Exact dimer ground states of the spin-(3/2, 3/2, ½) bond-alternating diamond chain

Each cell n ∈ ℤ has spins aₙ, bₙ and cₙ of lengths 3/2, 3/2 and ½ (ħ = 1), in that order. With Tₙ = aₙ + bₙ,

H = D + λV, D = Σₙ 0.5 Tₙ², V = Σₙ [cₙ·Tₙ₊₁ + 2 cₙ·Tₙ].

Singlets on these dimers have energy 0. Bracket the range −λ₋ ≤ λ ≤ λ₊ in which no state is lower.

If C is a spin, or a sum of spins, outside a dimer of total spin T, and has length at most ℓ, then −r T²/2 ≤ C·T ≤ ℓ T²/2, with r = 1 for ℓ = ½ and ℓ + 1 otherwise, the triplet being the worst case. H ≥ 0 as long as each dimer's term in D pays for its terms in λV.

For λ > 0, the terms of V, grouped by dimer, obey (cₙ₋₁ + cₙ)·Tₙ + cₙ·Tₙ ≥ −(2 + 1) Tₙ²/2, so λ₊ ≥ 1/3.

Any state with ⟨λV⟩ < 0 wins once |λ| > ⟨D⟩/|⟨V⟩|. Trial states that gained little or nothing are left out. As a product state that repeats every two cells, couple a₁ with b₁ to a singlet, so that ⟨a₁·b₁⟩ = −15/4; couple a₂ + c₂ (spin 2) with b₂ to total spin ½, pointing down, so that ⟨a₂·b₂⟩ = −27/8, ⟨b₂·c₂⟩ = −9/8, ⟨aᶻ₂⟩ = −3/4, ⟨cᶻ₂⟩ = −1/4 and ⟨bᶻ₂⟩ = 1/2; point c₁ up. Per cell this has ⟨D⟩ = 3/16 and ⟨V⟩ = −7/16, so λ₊ ≤ 3/7 ≈ 0.4286. The best state of a finite run, with singlets and unpolarized lone spins elsewhere, gives λ₊ ≤ 1/3 on c₁…c₂ (total spin 0). So λ₊ = 1/3 exactly. The upper bound comes from the finite run c₁…c₂, by a separate certificate that is not printed.

For λ < 0, the terms of −V, grouped by dimer, obey −(cₙ₋₁ + cₙ)·Tₙ − cₙ·Tₙ ≥ −(1 + 1/2) Tₙ²/2, so λ₋ ≥ 2/3.

As a product state that repeats every cell, point a₁, b₁, c₁ up. Per cell this has ⟨D⟩ = 6 and ⟨V⟩ = 9/2, so λ₋ ≤ 4/3. Finite runs give λ₋ ≤ 1 on a₁b₁c₁ (total spin 3/2) and 2/3 on c₁…c₂ (2). So λ₋ = 2/3 exactly. The upper bound comes from the finite run c₁…c₂, by a separate certificate that is not printed.